The mixture A₂₀B₂ in a one-dimensional trap, with contact forces

20 bosons A of mass 4 and two bosons B of mass 1 move in ℝ, each with p²/2m + ½mx² (ħ = ω = 1). A pair at distance r has V = −0.05δ(r) for AA, V = 0.05δ(r) for AB and V = −0.1δ(r) for BB. E is the ground-state energy.

Bounds, including those on the pairs' levels, are rounded outwards (lower ones down, upper ones up). The gap and percentages come from the printed numbers.

The total mass is 80 + 2 = 82. Post's identity makes H − 1/2 a sum of pair terms ½wp² + ½kr² + V, with k = mm′/82 and w = (m + m′)²/(82mm′). For gδ(r) the lowest level is η√(wk), where 2Γ(¾ − η/2)/Γ(¼ − η/2) = −γ and γ = g/(w³k)^¼.
pair | number | k | w | √(wk) | γ | η | level ≥
AA | 190 | 8/41 | 2/41 | 0.09756 | −0.7248 | −0.0468 | −0.0046
AB | 40 | 2/41 | 25/328 | 0.06098 | 0.73343 | 0.8153 | 0.0497
BB | 1 | 1/82 | 2/41 | 0.02439 | −2.89914 | −4.1734 | −0.1018
So E ≥ 0.5 − 190 × 0.0046 + 40 × 0.0497 − 0.1018 = 1.5122.

The internal kinetic energy of A₂₀ and B₂ can be reshared, since any normalized mix of pᵢ − P/N, pⱼ − P′/N′ and two species' relative momentum is conjugate to r, with P and P′ their total momenta. A share s from N bosons of total mass M gives like pairs w = 4s/M, and n unlike pairs √w = Σ√(s(N − 1)²/Mn) + √((M + M′)²/82MM′n). A gives 0.994 (was 40/41) to AA and 0.006 (was 1/41) to AB; B gives 0.872 (was 40/41) to AB and 0.128 (was 1/41) to BB (20 ms to optimize).
pair | w, rounded down | √(wk) | γ | η | level ≥
AA | 0.994 × 1/20 ≥ 0.049700 | 0.09848 | −0.7147 | −0.0370 | −0.0037
AB | [√(0.006 × 361/3200) + √(0.872 × 1/80) + √(41/3200)]² ≥ 0.059346 | 0.05380 | 0.8848 | 0.8611 | 0.0463
BB | 0.128 × 2 ≥ 0.25600 | 0.05587 | −0.8361 | −0.1597 | −0.0090
Now E ≥ 0.5 − 190 × 0.0037 + 40 × 0.0463 − 0.0090 = 1.6400.

From above take exp(−½Σar²), with a = 0.32 for AA, 0.032 for AB and 0.03 for BB. A pair has ⟨r²⟩ = (1/2)R and ⟨δ⟩ = 1/√(πR), where R is its resistance in a network of conductances a. Modes within A have stiffness 20 × 0.32 + 2 × 0.032 = 6.464 and within B have stiffness 20 × 0.032 + 2 × 0.03 = 0.7. Energies are rounded up.
pair | R | (1/4)a(1/m + 1/m′) | (1/4)kR | ⟨V⟩ | all such pairs
AA | 2/6.464 ≈ 0.3094 | 0.0400 | 0.0151 | −0.0507 | 0.8360
AB | (19/20)/6.464 + (1/2)/0.7 + 1/1.280 ≈ 1.643 | 0.0100 | 0.0201 | 0.0221 | 2.0880
BB | 2/0.7 ≈ 2.857 | 0.0150 | 0.0088 | −0.0333 | −0.0095
With the centre of mass, E ≤ 3.4145.

So 1.6400 ≤ E ≤ 3.4145. The gap 1.7745 is 17% of the trial state's Σ|⟨V⟩| = 10.6, and resharing closed 7% of Post's. Gaussians of the unrounded widths overshoot the reshared levels by totals of 1.5690 for AA, 0.1973 for AB and 0.0069 for BB, leaving 0.0013 for the trial state's extra kinetic energy and rounding. Attraction wins, as E is below the free 11. Without the trap this state has internal energy −0.767 or less, so some of the atoms bind by themselves.

Changing only AB gives:
V for AB | A's share to AB | Post | reshared | upper
−0.05δ(r) | 0.025 | −0.612 | −0.558 | 1.260
0.025δ(r) | 0.005 | 1.180 | 1.324 | 2.943
0.1δ(r) | 0.009 | 1.956 | 2.059 | 4.232